The equation of state of the attractive Hubbard model on the ladder with decorated rungs

Spin-½ electrons move on an infinite one-dimensional lattice with sites A, B and C in each cell. Each cell's bonds, with the far end's cell offset in brackets, are of two types:
  α (legs): A–A(1), C–C(1)
  β (rungs): A–B, B–C
Coordination numbers are 3 for A and C, and 2 for B.

  H = −Σ_bonds t T_ij + Σ_sites U d_i,

with T_ij = Σ_σ (c†_iσ c_jσ + h.c.), n_i = n_i↑ + n_i↓ and d_i = n_i↑ n_i↓. Here t = 1 and U = −4. Let e(n) be the ground-state energy per site at n electrons per site. What do bounds on it prove about the chemical potential, the charge gap at n = 1/3 and phase separation?

Bounds are rounded outwards (lower ones down, upper ones up), and the lines' intercepts down. Percentages come from the printed numbers.

Lower bounds come from Anderson's argument. In a symmetry-averaged state equivalent terms have equal means, so one cell of H − μ Σ n_i has the same mean as any cluster operator h with the same total coefficient for each type of term. That mean is at least the lowest level of h over all particle numbers. The equivalent sites are A ~ C. The coefficients are optimized on the sites A0 A1 B1 A2, and then on A0 B0 C0 A1 B1 C1 A2 C2, there with T_ij and S_i·S_j allowed on further pairs (S_i the spin at i), in 8 s a point. Sites are named by position, so B1 is site B of cell 1. Upper bounds are from matrix-product states of bond dimension up to 56. The gap between the two is given relative to the energy that the upper bound gains over uncorrelated sites, filled at random so as to minimize just the on-site terms.

At n = 1/3, with sites numbered from 1 as listed, the coefficients on four sites, at μ = −3.51, round to
  h = −2(T_12 + T_24)/2 − 2 T_23 − 1.42(d_1 + d_4)/2 − 6.58 d_2 − 4 d_3 + 1.78(n_1 + n_4)/2 + 5.24 n_2 + 3.51 n_3.
With 0, 1, 2, … electrons the lowest levels are about 0.000, 0.34, −0.003, 0.70, 0.99, 2.49, 2.82, 7.32, 9.06. The proved minimum gives e ≥ [−0.0031 − 3.51]/3 ≥ −1.172. A separate certificate, not shown, has less rounded coefficients, and its own minimum over all particle numbers gives −1.171.

The table's other lower bounds, including all those on 8 sites, come from separate certificates that are not shown. Unless stated otherwise, what follows uses the better lower bound in each row. Each certificate holds at every density, as a line of slope μ below e(n).
n | lower bound, 4 sites | lower bound, 8 sites | upper bound | uncorrelated sites | gap | the better bound's line
1/6 | −0.586 | −0.557 | −0.524 | −0.333 | 17% | −0.001 − 3.34n
1/3 | −1.171 | −1.097 | −1.021 | −0.667 | 21% | −0.045 − 3.156n
1/2 | −1.740 | −1.604 | −1.489 | −1.000 | 24% | −0.261 − 2.687n
2/3 | −2.171 | −2.030 | −1.924 | −1.333 | 18% | −0.398 − 2.449n
5/6 | −2.562 | −2.424 | −2.330 | −1.667 | 14% | −0.512 − 2.295n
1 | −2.909 | −2.784 | −2.710 | −2.000 | 10% | −0.784 − 2n
7/6 | −3.229 | −3.090 | −2.997 | −2.333 | 14% | −1.101 − 1.705n
Exactly, e(0) = 0 and e(2) = −4.

Since e is convex, its slopes on either side of n lie between those of any chords to a lower and a higher density. The best chords give:
  n = 1/6: μ ≥ (−0.557 − 0)/(1/6) ≥ −3.35 and μ ≤ (−1.489 + 0.557)/(1/3) ≤ −2.79
  n = 1/3: μ ≥ (−1.097 − 0)/(1/3) ≥ −3.30 and μ ≤ (−1.924 + 1.097)/(1/3) ≤ −2.48
  n = 1/2: μ ≥ (−1.604 − 0)/0.5 ≥ −3.21 and μ ≤ (−2.710 + 1.604)/0.5 ≤ −2.21
  n = 2/3: μ ≥ (−2.030 + 0.524)/0.5 ≥ −3.02 and μ ≤ (−2.710 + 2.030)/(1/3) ≤ −2.04
  n = 5/6: μ ≥ (−2.424 + 1.489)/(1/3) ≥ −2.81 and μ ≤ (−2.997 + 2.424)/(1/3) ≤ −1.71
  n = 1: μ ≥ (−2.784 + 1.924)/(1/3) ≥ −2.58 and μ ≤ (−2.997 + 2.784)/(1/6) ≤ −1.27
  n = 7/6: μ ≥ (−3.090 + 2.330)/(1/3) ≥ −2.28 and μ ≤ (−4 + 3.090)/(5/6) ≤ −1.09
The charge gap at n = 1/3, the jump of the slope, is at most −2.48 + 3.30 = 0.82. Chords cannot show that it is positive.

If two densities coexist, e is linear between them. That rules out these pairs, and any that enclose them:
  0 and 2/3: mixed with weights 3/4 and 1/4, they have energy at least −0.508, but e(1/6) ≤ −0.524;
  1/6 and 1: mixed with weights 3/5 and 2/5, they have energy at least −1.448, but e(1/2) ≤ −1.489;
  1/3 and 7/6: mixed with weights 2/5 and 3/5, they have energy at least −2.293, but e(5/6) ≤ −2.330;
  1 and 2: mixed with weights 5/6 and 1/6, they have energy at least −2.987, but e(7/6) ≤ −2.997.

At a given μ the density minimizes e − μn. A line a + sn and a trial value Φ of e − μn then require a + (s − μ)n ≤ Φ.
  At μ = −3 the state with n = 1/6 reaches −0.024, so n ≥ (−0.024 + 0.001)/(−3.34 + 3) ≥ 0.06 and n ≤ (−0.024 + 0.398)/(−2.449 + 3) ≤ 0.68.
  At μ = −2.7 the state with n = 1/2 reaches −0.139, so n ≥ (−0.139 + 0.001)/(−3.34 + 2.7) ≥ 0.21 and n ≤ (−0.139 + 0.512)/(−2.295 + 2.7) ≤ 0.93.
  At μ = −2.4 the state with n = 5/6 reaches −0.330, so n ≥ (−0.330 + 0.045)/(−3.156 + 2.4) ≥ 0.37 and n ≤ (−0.330 + 1.101)/(−1.705 + 2.4) ≤ 1.11.
  At μ = −2 the state with n = 1 reaches −0.710, so n ≥ (−0.710 + 0.398)/(−2.449 + 2) ≥ 0.69 and n ≤ (−0.710 + 1.101)/(−1.705 + 2) ≤ 1.33.